The ground-state spin of Cr₁₀Ni₄ as a 14-site fragment of the honeycomb lattice

Sites 1, 2, 3, 4, 7, 8, 11, 12, 13, 14 are Cr³⁺ (s = 3/2); sites 5, 6, 9, 10 are Ni²⁺ (s = 1). H = Σ J Sᵢ·Sⱼ over 16 bonds (model values, cm⁻¹):
J = 20 on 3–5, 4–6, 5–7, 6–8, 7–9, 8–10, 9–11, 10–12
J = 16 on 1–2, 13–14
J = −8 on 5–6, 9–10
J = 6 on 1–3, 2–4, 11–13, 12–14
Without diagonalizing, which total spin from 0 to 19 has the least energy E(S)? M is the total Sᶻ.

Bounds are rounded outwards (lower ones down, upper ones up). Differences and the percentage come from the printed bounds.

Lieb–Mattis fails on the loop 1–2–4–6–5–3–1, with its 5 antiferromagnetic bonds. A best collinear state turns 2, 3, 6, 7, 10, 11, 14 down and frustrates 5–6, 9–10, for an energy −382 + 2×16 = −350 and |M| = 0. A matrix-product state certifies E(1) ≤ −467.2. Any sector with a lower bound above that is out.

Split H − 30M into solvable pieces, whose minima add up to a lower bound. S(A) sums the spins on the sites A, and a ⊗ b → c gives the sizes of two spins and of their sum. M′ is a piece's own M:
  16 S₁·S₂ − 18M′ is least at 3/2 ⊗ 3/2 → 1: 16×(−2.75) − 18×1 = −62; likewise S₁₃·S₁₄
  6 S₁·S₃ − 12M′ is least at 3/2 ⊗ 3/2 → 1: 6×(−2.75) − 12×1 = −28.5; likewise S₂·S₄, S₁₁·S₁₃ and S₁₂·S₁₄
  10 S₃·S₅ − 15M′ is least at 3/2 ⊗ 1 → 1/2: 10×(−2.5) − 15×(1/2) = −32.5; likewise S₄·S₆, S₉·S₁₁ and S₁₀·S₁₂
  −8 S₅·S₆ is least at 1 ⊗ 1 → 2: 8×(−1) = −8; likewise S₉·S₁₀
  8 S₅·S₇ − 12M′ is least at 1 ⊗ 3/2 → 1/2: 8×(−2.5) − 12×(1/2) = −26; likewise S₆·S₈, S₇·S₉ and S₈·S₁₀
  10 S₅·S(3,7) − 3M′ is least at 1 ⊗ 3 → 2: 10×(−4) − 3×2 = −46; likewise S₆·S(4,8), S₉·S(7,11) and S₁₀·S(8,12)
  2 S₇·S(5,9) is least at 3/2 ⊗ 2 → 1/2: 2×(−4.5) = −9; likewise S₈·S(6,10)
Bonds in several pieces get their full J: 2×10 = 20 on 3–5; 10 + 8 + 2 = 20 on 5–7 (and bonds equivalent by symmetry). The pieces' fields total 18 + 12 = 30 on 1, 2, 13, 14; 15 + 12 + 3 = 30 on 3, 4, 5, 6, 9, 10, 11, 12; 2×12 + 2×3 = 30 on 7, 8. The sum is −2×62 − 4×28.5 − 4×32.5 − 2×8 − 4×26 − 4×46 − 2×9 = −690, so at M = S, E(S) ≥ −690 + 30S. That reaches −467.2 at S ≈ 7.43, and excludes S ≥ 8.

A moment bound minimizes ⟨H⟩ requiring only ⟨O†O⟩ ≥ 0 for spin polynomials O of a given degree (at degree 3, scalars and vectors on connected sites), and that S² acts as S(S+1) in the moments used. Optimality adds two facts about a sector's lowest state: ⟨[H, Sᵢ·Sⱼ×Sₖ]⟩ = 0, and ⟨[O, [H, O]]⟩ ≥ 0 for O = Σ c Sᵢ·Sⱼ. Certified bounds on E(S) (costs are for S = 1), with a dash where one wasn't run:
S | multiplets | degree 1 (28 moments, <0.1 s) ≥ | degree 2 (1127, 2 s) ≥ | + optimality (1127, 3 s) ≥ | + degree 3 (2286, 10 s) ≥ | trial ≤
0 | 264,639 | −620.97 | −470.23 | −469.61 | −467.75 | −467.18
1 | 747,495 | −629.80 | −470.84 | −470.21 | −468.12 | −467.20
2 | 1,103,991 | −633.47 | −471.04 | −470.37 | −468.13 | −466.79
3 | 1,288,119 | −633.70 | −469.82 | −469.14 | −466.90 | −465.24
4 | 1,296,645 | −629.50 | −465.97 | – | – | –
5 | 1,163,757 | −619.75 | −457.45 | – | – | –
6 | 945,297 | −603.56 | −437.40 | – | – | –
7 | 699,801 | −580.33 | −409.11 | – | – | –
The spins not listed are already excluded.

Degree 1 removes none; degree 2 removes S = 4 to 7; optimality removes none; degree 3 removes S = 3. E(1) is enclosed to 0.92 cm⁻¹ (0.20% of 467.2). The bounds don't decide among S = 0, 1 and 2. The trial energy for S = 0 is 0.02 cm⁻¹ above that for 1, and E(0) is enclosed to 0.57.

Uncertified mean ⟨Sᶻᵢ⟩ at M = S = 1 in the last relaxation (trial state in brackets): −0.04 (−0.03) on {1,2,13,14}, 0.30 (0.29) on {3,4,11,12}, −0.22 (−0.20) on {5,6,9,10}, 0.42 (0.38) on {7,8}.